Six spin-½ fermions on Haldane's sphere at 2l = 8 with Gaussian repulsion, total spin 2

N = 6 spin-½ fermions share the 9 orbitals of one Landau level on a sphere, a finite shell with l = 4. That is the value 2l = (3/2) N − 1 of the singlet ν = 2/3 state. With n_m the number of pairs of angular momentum 2l − m (spin triplets for odd m, singlets otherwise), and Haldane's pseudopotentials V_m as coefficients,
H = 0.388 n₀ + 0.153 n₁ + 0.061 n₂ + 0.025 n₃ + 0.011 n₄ + 0.005 n₅ + 0.003 n₆ + 0.001 n₇ + 0.001 n₈.
These are the rounded values for exp(−r²/2) in the n = 0 Landau level, with r the chord in magnetic lengths ℓ and radius √4. There is no neutralizing background. Bound the lowest energy E with total spin S = 2.

Bounds are rounded outwards (lower ones down, upper ones up), and the certificate's constant down. Gaps come from the printed numbers.

The 9 numbers n_m ≥ 0 sum to 15, of which S(S + 1)/2 + 3N(N − 2)/8 = 12 are triplets. Spread evenly over the pair states they give 1.370, the mean energy of all 1,050 states with S = S_z = 2. The best S = 2 vector in 90 occupation states (20 ms) gives E ≤ 0.880. Gaps to the upper bound are given as shares of the 0.490 gained below that mean.

Minimizing ⟨H⟩ over mean n_m, under conditions that every state obeys, bounds E from below. The rank-k density multipole has the square G_k = 6 + 2 Σ R_k(m) n_m ≥ 0, where the 6j symbol in R_k(m) = 9(−1)^m{4 4 8−m; 4 4 k} makes it a polynomial in x = (8 − m)(9 − m)/40 − 1: R₁ = x, R₂ = (120 x² + 3 x − 40)/77. The spin density gives G′_k = 18 + 2 (Σ_triplet − 3 Σ_singlet) R_k n_m ≥ 0.
With G₁ alone, the minimum 0.469 has n₂ = 30/11, n₃ = 12 and n₄ = 3/11, where R₁ ≈ 0.050, −0.250, −0.500 and G₁ = 0.
With G₁ and G₂ alone, the minimum 0.744 has n₁ ≈ 2.52, n₂ = 3, n₃ = 90/13 and n₇ = 23/9, where R₂ ≈ −0.255, −0.514, −0.432, 0.850 and G₁ = G₂ = 0.
Each row gives the bound, and the multipole that its minimum violates most (relative to its constant term), both from unrounded n_m.
conditions | E ≥ | gap | worst multipole | time
G_k, k ≤ 1 | 0.469 | 84% | G₂ = −7.2 | <1 ms
G_k, k ≤ 2 | 0.744 | 28% | all ≥ 0 | <1 ms
all G_k, G′_k | 0.744 | 28% | all ≥ 0 | 3 ms
Onsager's choice, subtracting the potential's own multipole expansion, gives 0.608 (gap 56%).

A rounded certificate for the full linear program subtracts
0.0879 G₁ + 0.0387 G₂ + 0.0104 (triplets − 12)
from H, leaving the constant −0.63480 and pair energies ≥ 0.09182. So E ≥ 15·0.09182 − 0.63480 ≥ 0.742. The best trial state's excess of 0.138 over that sits, by unrounded values, in G₂ (43%), G₁ (19%), n₅ (17%), n₄ (12%), n₆ (4%) and n₀ (3%), with the other 2% in smaller terms. The unrounded certificate, which isn't printed, proves the stronger 0.744.

For cubic O, O†O + OO† has no three-body part, so it constrains the n_m too. Its positivity for O = a†a†a† (T1: 18 blocks up to 3×3, 20 ms) leaves the bound as it is. Adding O = a†a†a (T2: 24 blocks up to 9×9, 40 ms) gives 0.795 (gap 17%). In all, 0.795 ≤ E ≤ 0.880, with the lower bound from the run with T2, whose own certificate isn't printed.

The mean n_m at each optimum, and the structure factor from all the unrounded n_m (uncertified):
m | x | spread evenly | linear program | + T1, T2 | best trial
0 | 0.80 | 1.13 | 0 | 0.00 | 0.04
1 | 0.40 | 5.00 | 2.52 | 3.19 | 4.10
2 | 0.05 | 0.87 | 3.00 | 2.65 | 1.70
3 | −0.25 | 3.67 | 6.92 | 5.22 | 4.33
4 | −0.50 | 0.60 | 0 | 0.29 | 0.89
5 | −0.70 | 2.33 | 0 | 2.04 | 2.54
6 | −0.85 | 0.33 | 0 | 0.00 | 0.30
7 | −0.95 | 1.00 | 2.56 | 1.56 | 1.02
8 | −1.00 | 0.07 | 0 | 0.06 | 0.07
G_k/6 for k = 1, …, 8, linear program: 0, 0, 0.56, 2.13, 0.37, 0.15, 0.97, 0.26.
+ T1, T2: 0.00, 0.12, 0.71, 1.34, 0.70, 0.53, 0.60, 0.40.
Best trial: 0.05, 0.25, 0.75, 0.79, 0.68, 0.63, 0.58, 0.58.

The same conditions, spin by spin:
S | E ≥ | E ≤
0 | 0.779 | 0.806
1 | 0.783 | 0.845
2 | 0.795 | 0.880
3 | 0.838 | 0.914
The ground state must have S = 0, 1 or 2. A Zeeman term −B S_z forces S = 3 when B > 0.119, and can't when 0 ≤ B < 0.010.